Raising a lower bound one operator at a time: one C–C π bond and one lone pair of thymine with its H10–C1–C2–C3 dihedral at 60°

Thymine (C₅H₆N₂O₂, SMILES Cc1c[nH]c(=O)[nH]c1=O, with its heavy atoms numbered from the left), turned about its C1–C2 bond so that the dihedral H10–C1–C2–C3 is 60° (from 121°). Bond lengths in Å: C2–C3 1.34. We keep 4 electrons in 3 atom-centred combinations of RHF/6-31G orbitals, and freeze the other 62. They are 1 = p(C2), 2 = p(C3), 3 = p(N4).

Let a_p and b_p remove an up and a down electron from orbital p, and E_pq = a_p†a_q + b_p†b_q. Then H = Σ h_pq E_pq + ½ Σ (pq|rs) (E_pq E_rs − δ_qr E_ps) is defined by these rounded integrals, with h_pq = h_qp and (pq|rs) = (qp|rs) = (rs|pq). Any others are set to zero. That can drop small repulsion integrals, apart from their mean field, which we add to h. With that and the rounding, this H is only a model of the active space. Energies are in millihartree.
h11 = −1189, h22 = −1349, h33 = −1603, h12 = −148, h13 = 2, h23 = −129
(11|11) = 590, (11|22) = 326, (11|33) = 210, (22|22) = 607, (22|33) = 316, (33|33) = 638
(12|12) = 6, (13|13) = 2, (23|23) = 3
(11|12) = −13, (11|13) = 13, (11|23) = −5, (22|12) = −16, (22|13) = 7, (22|23) = −2, (33|12) = −6, (33|13) = 13

E₀ is the lowest energy of this finite-basis H for N↑ = 2 up and N↓ = 2 down electrons. Write u_p = a_p†a_p and d_p = b_p†b_p for the occupations. ⟨H⟩ is linear in the moments, the expectation values of normal-ordered products, which make up the reduced density matrices (RDMs). As H is real, we can take the state to be real, so that a product and its adjoint have the same moment. We also average every state over exchanging up and down, so that ⟨d1⟩ = ⟨u1⟩ and so on. Minimizing ⟨H⟩ over all values of the moments that meet a chosen set of necessary conditions is a semidefinite program, and gives a lower bound (the variational 2-RDM method, or bootstrap).

The N-representability conditions that we impose are:
- Sum rules: ⟨(N↑ − 2)X⟩ = ⟨(N↓ − 2)X⟩ = 0, where X is 1, a_p†a_q or b_p†b_q.
- Box bounds: a product of occupations has a moment between 0 and 1, and any other moment is within ±0.5.
- ⟨A†A⟩ ≥ 0 for each single operator A that is a product of one or two creators or annihilators.
- The square O†O has ⟨O†O⟩ ≥ 0 for every real combination O of the operators in a chosen basis, so that their moment matrix ⟨A†B⟩ is positive semidefinite. It has a block for each way of changing N↑ and N↓, up to exchanging them: a†a (with b†b and 1), a†b, aa, ba, a†a†, a†b†, a and a†. Complete blocks give the P (pair), Q (hole pair) and G (particle–hole) conditions. With only two holes, Q alone would already be exact.

This H is small enough to diagonalize, so we do that first. To make a trial state, we take the main kets of the exact lowest state, and optimize and round their amplitudes. This trial state, which we don't normalize, gives an upper bound. In its kets, pq creates the singlet pair a_p†b_q† + a_q†b_p†, and pp creates a_p†b_p†.
ψ = 50|12 33⟩ + 42|11 33⟩ + 29|22 33⟩ + 17|11 23⟩ − 17|13 22⟩ + 4|11 22⟩
Its energy is U ≈ −4033.317, and its correlation energy, counted from the determinant of its most occupied natural orbitals, is 21. The orbitals hold 1.17, 0.96 and 1.86 electrons, each rounded separately. By the gap we mean U minus the lower bound, and by a gain or loss a rise or fall of the lower bound. We also solve with complete blocks beforehand, and use that bound and E₀ to judge our progress and decide when to stop.

We start with the operators that act only within orbitals {1, 2}:
Block a†a: 1, u1, a1†a2, a2†a1, u2, d1, b1†b2, b2†b1, d2
Block a†b: a1†b1, a1†b2, a2†b1, a2†b2
Block aa: a2a1
Block ba: b1a1, b2a1, b1a2, b2a2
Block a†a†: a1†a2†
Block a†b†: a1†b1†, a1†b2†, a2†b1†, a2†b2†
Block a: a1, a2
Block a†: a1†, a2†
The bound is then −4329.3.

At each step we look for single operators or small groups that would rule out the current minimizer, and shortlist them, mainly by cheap estimates that use ψ. We try each candidate by solving again, and keep the one that raises the bound most per operator. Those that we show or work through are picked afterwards: the winner, and a sample that favours large gains and violations. Choices are made before rounding, and ties or very near ties are broken arbitrarily. Gains, losses and computed bounds follow from the rounded gaps, so a very small gain or loss shows as zero. Moments, matrix entries, weights and other diagnostics are each rounded from unrounded values, so they can disagree in the last digits, or show as zero when small. Numbers are computed in floating point unless they are called proved. Proved bounds are rounded outwards, and the windows between them come from the printed numbers, as do percentages. By the minimizer we mean the optimal moments, taken near their analytic centre if they aren't unique.

The dual solution is a certificate: it writes ⟨H⟩ as the bound plus nonnegative terms, such as weighted squares. A term's slack is its value in ψ, so the slacks add up to the gap and show where the bound, or ψ, falls short. In a tight certificate, an operator's square can therefore have a large weight only if the operator nearly annihilates ψ. A certificate's split into squares isn't unique, so squares that we quote in different places can come from different splits.

Step 1. The gap is 296.0. We try 31 candidates, and show 12.
Terms with most slack, taking at most one from each block: 268(0.5 − ⟨a2†a3⟩) has 84; 268(0.5 − ⟨u1a2†a3⟩) has 84.
(a) The minimizer has ⟨d1a2†a3⟩ = 0.5 (0.09 in ψ; coefficient −20 in ⟨H⟩, counting every term with this moment), ⟨d2a2†a3⟩ = 0.5 (0.10 in ψ; coefficient −8 in ⟨H⟩), ⟨u1⟩ = 0.54, ⟨u2⟩ = 0.46, ⟨u1u2⟩ = 0 and ⟨u2u3⟩ = 0.46. For O = a3†a2 − 0.5 d1 − 0.5 d2,
⟨O†O⟩ = [⟨u2⟩ − ⟨u2u3⟩] + 0.25⟨u1⟩ + 0.25⟨u2⟩ − ⟨d1a2†a3⟩ − ⟨d2a2†a3⟩ + 0.5⟨u1u2⟩ = 0.00 + 0.14 + 0.12 − 0.50 − 0.50 + 0.00 = −0.74, against 0.17 in ψ.
Adding a3†a2 would constrain ⟨a2†a3⟩, ⟨u1a2†a3⟩, ⟨u2a1†a3⟩, ⟨d1a2†a3⟩ and ⟨d2a2†a3⟩, whose box-bound terms have slack 84 + 84 + 16 + 8 + 3 = 195. It gains 269.8.
(b) The minimizer has ⟨u2a1†a3⟩ = −0.5 (−0.16 in ψ; coefficient 28 in ⟨H⟩) and ⟨u1u3⟩ = 0.54. For O = a3†a1 + 0.6 u2,
⟨O†O⟩ = [⟨u1⟩ − ⟨u1u3⟩] + 0.36⟨u2⟩ + 1.2⟨u2a1†a3⟩ = 0.00 + 0.17 − 0.60 = −0.43, against 0.048 in ψ.
Adding a3†a1 would constrain ⟨u1a2†a3⟩, ⟨a1†a3⟩, ⟨u2a1†a3⟩ and ⟨d1a1†a3⟩, whose box-bound terms have slack 84 + 16 + 16 + 9 = 125. It gains 273.2.
Gains from other candidates: a2†a3 and b3†b2 → 273.3; a3†a2 and b2†b3 → 273.3; a3†a2 and b3†b2 → 273.0; b2†b3 → 233.4; a3†b3 → 5.0; a3a1 → 223.2; b3a1 → 21.8; b3a2 → 4.0; a3 → 87.6; a3† → 259.5.
We keep a3†a1, which moves an electron from p(C2) to p(N4). The operator a3†a1 + 0.4 a2†a1 puts an electron into the combination of orbitals φ3 + 0.4φ2 (where φ_p is orbital p), which already holds 1.00 up electrons. So its square averages to only 0.0019 in ψ, against 0.068 for a3†a1 alone. The new certificate has a3†a1 in the square of a3†a1 + 0.31 a2†a1 − 0.07 u1 + 0.1 + …, with weight 881.

In tables, O combines the new operators, and perhaps some already in the basis, so that its square has a negative average at the minimizer.

Step 2. The gap is 22.79. We try 27 candidates, and show 9.
The off-diagonal moments that lower the minimizer's energy most, relative to ψ, are ⟨d1a2†a3⟩ = 0.5 (0.09 in ψ; coefficient −20 in ⟨H⟩), ⟨a2†a3⟩ = 0.194 (0.186 in ψ; coefficient −516 in ⟨H⟩) and ⟨a2†b3†b2a3⟩ = −0.5 (0.03 in ψ; coefficient 6 in ⟨H⟩).
The minimizer has ⟨a1†b1†b3a3⟩ = −0.5 (0.01 in ψ; coefficient 4 in ⟨H⟩), ⟨u1⟩ = 0.59, ⟨u3⟩ = 0.93 and ⟨u1u3⟩ = 0.52. For O = a3†a1 + 0.7 b1†b3,
⟨O†O⟩ = [⟨u1⟩ − ⟨u1u3⟩] + 0.49[⟨u3⟩ − ⟨u1u3⟩] + 1.4⟨a1†b1†b3a3⟩ = 0.07 + 0.20 − 0.70 = −0.43, against 0.29 in ψ.
Adding b1†b3 would constrain ⟨a1†b1†b3a3⟩, whose box-bound term has slack 2.1. It gains 2.15.
Other candidates:
add | O | ⟨O†O⟩ | in ψ | gain
a3†a2 | a3†a2 − 0.5 d1 − 0.4 d2 | −0.48 | 0.15 | 10.26
b2†b3 | u1 − b2†b3 + 0.9 u2 − 0.7 | −0.74 | 0.57 | 10.02
a1†b3 | a1†b2 + 0.7 a1†b3 | −0.12 | 0.45 | 2.65
a3†b3 | a3†b3 − 0.7 a1†b1 − 0.7 a2†b2 | −1.3 | 0.19 | 4.60
b3a3 | b2a2 + 0.8 b1a1 + 0.8 b3a3 − 0.7 b2a1 | −0.75 | 0.78 | 1.31
a2†b3†, a3†b2†, a3†b3† | a3†b3† + 0.9 a2†b3† + 0.9 a3†b2† | −3.2 | 0.08 | 18.73
a3†b1† | a3†b1† − 0.7 a2†b1† | −0.26 | 0.31 | 7.17
a3†b3† | a3†b3† + 0.9 a1†b1† | −0.82 | 0.10 | 4.99
We keep a3†a2, which moves an electron from p(C3) to p(N4).

Step 3. The gap is 12.53. We try 23 candidates, and show 6.
(a) The minimizer has ⟨a1†b3†b1a3⟩ = −0.5 (0.03 in ψ; coefficient 4 in ⟨H⟩), ⟨a2†b3†b2a3⟩ = −0.5 (0.03 in ψ; coefficient 6 in ⟨H⟩), ⟨u1⟩ = 0.59, ⟨u2⟩ = 0.48, ⟨u3⟩ = 0.93, ⟨u1d1⟩ = 0.28, ⟨u2d2⟩ = 0.16, ⟨u3d3⟩ = 0.85 and ⟨a1†b2†b1a2⟩ = 0.28. For O = a3†b3 − 0.7 a1†b1 − 0.7 a2†b2,
⟨O†O⟩ = [⟨u3⟩ − ⟨u3d3⟩] + 0.49[⟨u1⟩ − ⟨u1d1⟩] + 0.49[⟨u2⟩ − ⟨u2d2⟩] + 1.4⟨a1†b3†b1a3⟩ + 1.4⟨a2†b3†b2a3⟩ − 0.98⟨a1†b2†b1a2⟩ = 0.08 + 0.15 + 0.16 − 0.70 − 0.70 − 0.27 = −1.28, against 0.19 in ψ.
Adding a3†b3 would constrain ⟨a2†b3†b2a3⟩ and ⟨a1†b3†b1a3⟩, whose box-bound terms have slack 3.2 + 2.1 = 5.3. It gains 4.60.
(b) The minimizer has ⟨a1†b1†b3a3⟩ = −0.5 (0.01 in ψ; coefficient 4 in ⟨H⟩). For A = a3†b3† and B = a1†b1†,
⟨A†A⟩ = 1 − 2⟨u3⟩ + ⟨u3d3⟩ = 0
⟨A†B⟩ = ⟨a1†b1†b3a3⟩ = −0.5, ⟨B†B⟩ = 1 − 2⟨u1⟩ + ⟨u1d1⟩ = 0.09
So O = A + 0.9B has ⟨O†O⟩ = −0.83, against 0.10 in ψ.
Adding a3†b3† would constrain ⟨a2†b2†b3a3⟩ and ⟨a1†b1†b3a3⟩, whose box-bound terms have slack 3.1 + 2.1 = 5.2. It gains 4.99.
Gains from other candidates: b1†b3 → 2.15; b3†b1 → 2.13; b3†b2 → 3.20; b3a3 → 1.31.
We keep a3†b3†, which puts a pair into p(N4). Since a3†b3† puts an electron into the nearly full p(N4), it nearly annihilates ψ, and its square averages to only 0.0018 there. The new certificate has a3†b3† in the square of a3†b3† + 0.006 a2†b2† + …, with weight 501, and its cross terms with a3†b3† supply all of the coefficient 6 of ⟨a2†b2†b3a3⟩ in ⟨H⟩.

Step 4. The gap is 7.54. We try 25 candidates.
Slack in each block or other part of the certificate, leaving out any that rounds to zero: box bounds 5.3, a†a 0.7, ba 0.4, a†b† 1.1.
Off the diagonal, the energy is lowered most by ⟨a2†a3⟩ = 0.195 (0.186 in ψ; coefficient −516 in ⟨H⟩), ⟨a2†b3†b2a3⟩ = −0.5 (0.03 in ψ; coefficient 6 in ⟨H⟩) and ⟨a1†b3†b1a3⟩ = −0.5 (0.03 in ψ; coefficient 4 in ⟨H⟩).
As a check, we then solve for each operator not yet in block a†a, with these gains: a1†a3 → 0.09; a2†a3 → 0.35; u3 → 0.00; b1†b3 → 1.88; b2†b3 → 2.04; b3†b1 → 2.14; b3†b2 → 3.20; d3 → 0.00.
And for each not yet in block a†b: a1†b3 → 0.15; a2†b3 → 0.03; a3†b1 → 0.01; a3†b2 → 0.32; a3†b3 → 4.60.
And for each not yet in block ba: b3a1 → 0.06; b3a2 → 0.27; b1a3 → 0.06; b2a3 → 0.27; b3a3 → 0.00.
And for each not yet in block a†b†: a1†b3† → 1.64; a2†b3† → 1.76; a3†b1† → 1.64; a3†b2† → 1.76.
The best of these is also the best of our candidates. We keep a3†b3, which flips the spin in p(N4). The new certificate has a3†b3 in the square of a2†b2 − 0.9 a3†b3 + 0.67 a1†b1 + 0.23 a1†b2 + …, with weight 3.3, and its cross terms with a3†b3 supply all of the coefficient 6 of ⟨a2†b3†b2a3⟩ in ⟨H⟩.

Step 5. The gap is 2.936. We try 26 candidates.
Terms with most slack: the square of a3†b3† + 0.05 a1†b1† + … with weight 499 has 1.1; the square of a2†b2 − 0.91 a3†b3 + 0.62 a1†b1 − 0.29 a2†b1 + … with weight 3.2 has 0.7.
As a check, we then solve for each operator not yet in block a†a, with these gains: a1†a3 → 0.088; a2†a3 → 0.381; u3 → 0.000; b1†b3 → 1.915; b2†b3 → 2.104; b3†b1 → 0.757; b3†b2 → 0.774; d3 → 0.000.
And for each not yet in block a†b: a1†b3 → 0.799; a2†b3 → 0.702; a3†b1 → 0.371; a3†b2 → 0.810.
And for each not yet in block ba: b3a1 → 0.059; b3a2 → 0.291; b1a3 → 0.059; b2a3 → 0.291; b3a3 → 0.001.
And for each not yet in block a†b†: a1†b3† → 1.691; a2†b3† → 1.794; a3†b1† → 1.691; a3†b2† → 1.794.
The best of these is also the best of our candidates. We keep b2†b3, which moves an electron from p(N4) to p(C3).

Step 6. The gap is 0.832. We try 23 candidates, and show 9.
Terms with most slack: the square of a2†b1 + 0.69 a3†b3 − 0.66 a2†b2 + 0.23 a1†b1 + … with weight 5.3 has 0.67.
(a) The minimizer has ⟨a2†b3†b2a3⟩ = −0.034 (0.03 in ψ; coefficient 6 in ⟨H⟩), ⟨u1⟩ = 0.59, ⟨u2⟩ = 0.480, ⟨u3⟩ = 0.932, ⟨u1d2⟩ = 0.35, ⟨u2d3⟩ = 0.445, ⟨a1†a3⟩ = −0.161, ⟨d2a1†a3⟩ = −0.061 and ⟨a1†b2†b3a2⟩ = 0.094. For O = a2†b3† + a3†b2† − 0.6 a1†b2†,
⟨O†O⟩ = 2[1 − ⟨u2⟩ − ⟨u3⟩ + ⟨u2d3⟩] + 0.36[1 − ⟨u1⟩ − ⟨u2⟩ + ⟨u1d2⟩] + 2⟨a2†b3†b2a3⟩ − 1.2⟨a1†b2†b3a2⟩ − 1.2[⟨d2a1†a3⟩ − ⟨a1†a3⟩] = 0.066 + 0.101 − 0.068 − 0.113 − 0.120 = −0.134, against 0.002 in ψ.
Adding a2†b3† and a3†b2† gains 0.677, and separately they gain 0.074 and 0.074.
(b) The minimizer has ⟨a1†b3†b2a3⟩ = 0.03 (−0.03 in ψ; coefficient 0 in ⟨H⟩). For A = a3†b3, B = a1†b2, C = a1†b3 and D = a2†b1,
⟨A†A⟩ = ⟨u3⟩ − ⟨u3d3⟩ = 0.07
⟨A†B⟩ = −⟨a1†b3†b2a3⟩ = −0.032, ⟨B†B⟩ = ⟨u2⟩ − ⟨u1d2⟩ = 0.13
⟨A†C⟩ = −⟨d3a1†a3⟩ = 0.15, ⟨B†C⟩ = ⟨a2†a3⟩ − ⟨d1a2†a3⟩ = 0.10, ⟨C†C⟩ = ⟨u3⟩ − ⟨u1d3⟩ = 0.38
⟨A†D⟩ = −⟨a1†b3†b2a3⟩ = −0.03, ⟨B†D⟩ = −⟨a1†b1†b2a2⟩ = −0.14, ⟨C†D⟩ = −⟨a1†b1†b3a2⟩ = 0.06, ⟨D†D⟩ = ⟨u1⟩ − ⟨u1d2⟩ = 0.24
So O = A + 0.9B − 0.6C + 0.6D has ⟨O†O⟩ = −0.18, against 0.012 in ψ.
Adding a1†b3 gains 0.649.
Gains from other candidates: b3†b1 → 0.676; b3†b2 → 0.681; a2†b3 → 0.697; a3†b1 → 0.289; b3a2, b2a3 and b3a3 → 0.478; a2†b3† → 0.074; a3†b2† → 0.074.
We keep a2†b3, which moves an electron from p(N4) to p(C3) and flips its spin. The operator a2†b3 + 2.8 a3†b3 puts an electron into the combination of orbitals φ2 + 2.8φ3, which already holds 1.00 up electrons. So its square averages to only 0.0042 in ψ, against 0.49 for a2†b3 alone. The new certificate has a2†b3 in the square of a2†b1 + 0.45 a1†b1 − 0.34 a2†b2 + 0.26 a2†b3 + 0.24 a3†b3 + …, with weight 23.

With 6 operators added, the bound is −4033.452 and the gap is 0.135. We stop here, because little is left to gain in this way.

If a square averages to −v at the minimizer, forcing it up to zero should raise the bound by about kv²/2, where k is its stiffness. A new operator often gains more than that, since it allows other squares too. One extra solve gives the stiffness of every square: 1/k = gᵀ(∇²Φ)⁻¹g, where g is the gradient of that average with respect to the independent moments, and Φ = −μ Σ log det is the interior-point solver's barrier, summed over the blocks and scalar inequalities, at the central path's point with μ = gap/200. These estimates can be a poor guide, so we leave them out at steps where box bounds account for much of the gap, and out of a step's table, or its set of worked examples, if that has an estimate far above the gap.

To judge what completing one block would gain, we can add up kv²/2 over the negative eigenvectors that it would have at the last minimizer:
block | lowest eigenvalue | Σ kv²/2 | gain
a†a | −0.0029 | 0.027 | 0.102
a†b | −0.0024 | 0.051 | 0.102
aa | 0.0007 | 0 | 0.000
ba | −0.00091 | 0.033 | 0.038
a†a† | 0 | 0 | 0.000
a†b† | −0.0032 | 0.032 | 0.102
Completing every block, which gives all of P, Q and G, would leave a gap of 0.033. Adding the T1 and T2 conditions as well, ⟨O†O + OO†⟩ ≥ 0 for every cubic O, would leave 0.033.

To see which of the first 5 choices still matter, we take each out of the final basis in turn:
operators | gain when added | loss if removed now
a3†a1 | 273.2 | 0.520
a3†a2 | 10.26 | 1.399
a3†b3† | 4.99 | 3.54
a3†b3 | 4.60 | 5.32
b2†b3 | 2.104 | 2.099

For a proof in whole numbers, we take the conditions that we chose, and leave out operators or split blocks wherever that loses little. We then search for whole numbers near their sum-of-squares certificate for 40⟨H⟩, by lattice reduction and simulated annealing. Each Gram matrix Z below is given by its lower triangle. It is positive semidefinite, since in Gaussian elimination every pivot is positive, and so Σ Z_AB ⟨A†B⟩ ≥ 0.

a3†a1: 18111
a3†a2: −15536 14178
d1: 0 −1182 7024
d2: −235 −999 6005 5245
1: 6238 −4684 −3634 −3235 4066
a2†a1: 5167 −4185 −3039 −2582 3309 2926
u2: −4519 4366 −2116 −1777 −464 −426 1805
u1: −1564 1632 −3262 −2698 1109 1103 1321 1793
b2†b1: 110 −316 2889 2365 −1407 −1348 −852 −1476 1323
b1†b2: 0 −331 2238 1922 −1156 −998 −666 −1076 939 737
a1†a2: 1262 −836 −1984 −1678 1443 1254 277 846 −850 −641 673
b2†b3: −873 1099 −1454 −1274 471 331 673 704 −551 −457 332 364
Pivots: 18111, 851, 5382, 53, 14, 10, 1.5, 0.76, 0.13, 0.31, 0.14, 0.13

a2†b1: 8951
a1†b1: 7999 7356
a2†b2: 1613 1699 618
a1†b2: 2102 1966 500 551
a3†b3: 29 −80 −120 −29 113
a2†b3: 245 110 −88 16 78 72
Pivots: 8951, 208, 8.0, 0.53, 53, 0.13

a1†b1†: 23174
a3†b3†: 80 23139
a2†b2†: 4190 −979 5594
a1†b2†: 8488 435 3547 4023
a2†b1†: 8492 438 3544 3928 4023
Pivots: 23174, 23139, 4794, 48, 0.22

Sum rules: (N↑ − 2)(−48660 + 5888 u1 − 32032 a1†a2 + 7384 a1†a3 + 10719 u2 + 9178 a2†a3 + 28863 u3 + 14306 d1 − 960 b1†b2 + 2080 b1†b3 + 22858 d2 + 156 b2†b3 + 2494 d3)
Subtract the averages of all these from 40⟨H⟩. For example, these coefficients of 40⟨H⟩ split as follows:
⟨a1†a2⟩: −23680 = −16648 (a†a) + 7158 (a†b) − 48142 (a†b†) + 33952 (sum rules)
⟨a2†a3⟩: −20640 = −10974 (a†a) − 176 (a†b) − 9490 (sum rules)
⟨d1a1†a2⟩: −2080 = −15150 (a†a) − 19930 (a†b) + 33960 (a†b†) − 960 (sum rules)
⟨u3a1†a2⟩: −960 = 31072 (a†a) − 32032 (sum rules)
⟨d2a1†a2⟩: −2560 = −11556 (a†a) − 4226 (a†b) + 14182 (a†b†) − 960 (sum rules)
⟨d3a1†a2⟩: −960 = −960 (sum rules)
Every moment cancels, and the remainder is −161339.
So E₀ ≥ −161339/40. The computed bound was −4033.452, so this shorter proof gives up 0.023.

With the trial state, we have proved −4033.475 ≤ E₀ ≤ −4033.316, a window of 0.159, or 0.76% of ψ's correlation energy. Our earlier diagonalization gave E₀ ≈ −4033.350, so the lower bound is off by 0.125 and the upper by 0.034.